Orientation of ClHgBr in 100 kV/cm and 6 GW/cm²

Treat ClHgBr as a rigid linear rotor with B = 0.8344 GHz. A static field of 100 kV/cm acts on its dipole of 0.45 D, and a nonresonant laser of 6 GW/cm², polarized along that field, acts on its polarizability anisotropy of 9.4 Å³ (B3LYP/def2-TZVPPD). The coupling is 0.5034 GHz per D·kV/cm and 0.3163 GHz per Å³·GW/cm². In units of B, rounded, with constants dropped and nuclear spin ignored,

H = J² − 27.1 cos θ − 21.4 cos²θ,

where θ is the angle between axis and field. The angular momentum J has projection M = 0 on the field. Bound the lowest energy E in this sector, and its ⟨cos θ⟩. All claims are about this model, not about experiment.

Bounds, including derived ones and the tabulated min U and max U, are rounded outwards (lower ones down, upper ones up). Slacks come from the printed numbers.

Put c = cos θ and write the state's θ dependence as f(c). Then H takes f to −(1 − c²)f″ + 2cf′ + (−27.1c − 21.4c²)f. Dropping the derivatives gives E ≥ −48.50, from c = 1. The field-free state f = 1 has ⟨c⟩ = 0 and ⟨c²⟩ = 1/3, so E ≤ −7.13.

For f = exp(∫W dc) the local energy is

U = −27.1c − 21.4c² + 2cW − (1 − c²)(W′ + W²),

and Barta's inequalities put E between its least and greatest values on [−1, 1]. The least is concave in W, so finding a good polynomial W is a convex problem.

W = 5.5 gives U = −30.25 − 16.1c + 8.85c², with minimum −37.5723 at c = 0.91.

W = 5.9068 − 0.4102c gives U ≈ −34.480086 − 10.440461c + 12.091422c² − 4.845939c³ + 0.168264c⁴, with minima −37.50688 at c = 0.83 and −37.50680 at c = 1.

W = 6.10264 − 0.81447c + 0.21136c² gives U ≈ −36.427745 − 5.3766056c + 10.1557356c² − 8.7511016c³ + 3.1983963c⁴ − 0.3442928c⁵ + 0.044673c⁶, with minima −37.501374 at c = 0.71 and −37.501399 at c = 0.95.

In the table, Ritz's upper bound uses a polynomial f of one degree more than W. Degree 25 gives E ≤ −37.50085415, which is 30.4 below the field-free state's energy. Slack is the distance from min U up to that bound, relative to 30.4. The moments are those of the dual optimum, an uncertified distribution on the lowest points of U.

degree of W | min U | slack | max U | Ritz | ⟨c⟩ | ⟨c²⟩ | time
0 | −37.573 | 0.24% | −5 | −24 | 0.913 | 0.834 | 30 ms
1 | −37.5069 | 0.020% | −6 | −32.7 | 0.911 | 0.836 | 60 ms
2 | −37.50140 | 0.0018% | −8 | −35.9 | 0.910 | 0.837 | 80 ms
3 | −37.500928 | 0.00024% | −10 | −37.08 | 0.910 | 0.837 | 100 ms
5 | −37.5008563 | 7.1×10⁻⁶% | −12 | −37.488 | 0.910 | 0.837 | 300 ms

The state of degree 25 has ⟨c⟩ = 0.910 and ⟨c²⟩ = 0.837. Altogether −37.5008563 ≤ E ≤ −37.50085415, or about −31.29 GHz for ClHgBr. Barta's lower bound is closer than Ritz's upper one in every row. The constant W = 27.1/2 would make U flat, and the bound exact, if the cos²θ coupling were W² ≈ 184 in place of 21.4.

E is concave in the coupling x = 27.1 of cos θ, with slope −⟨cos θ⟩. Lower bounds on either side (each from its own W), with the Ritz bound at x (rounded up), therefore enclose the slope. W of degree 0 gives E ≥ −28.48 at x = 17.1 and E ≥ −46.74 at 37.1, so (−28.48 + 37.5)/10 ≤ ⟨cos θ⟩ ≤ (−37.5 + 46.74)/10, or 0.902 ≤ ⟨cos θ⟩ ≤ 0.924. W of degree 1 gives E ≥ −34.779 at x = 24.1 and E ≥ −40.242 at 30.1, so (−34.779 + 37.5)/3 ≤ ⟨cos θ⟩ ≤ (−37.5 + 40.242)/3, or 0.9070 ≤ ⟨cos θ⟩ ≤ 0.9140. W of degree 5 gives E ≥ −37.40982 at x = 27 and E ≥ −37.591901 at 27.2, so (−37.40982 + 37.500854)/0.1 ≤ ⟨cos θ⟩ ≤ (−37.500854 + 37.591901)/0.1, or 0.91034 ≤ ⟨cos θ⟩ ≤ 0.91047. The mean dipole of ClHgBr along the field is between 0.409653 and 0.409712 D.

Gaps and ratios use the printed bounds unless stated. Intermediate decimals and uncertified values are each rounded from full precision. The final lower bound is the table's at degree 5.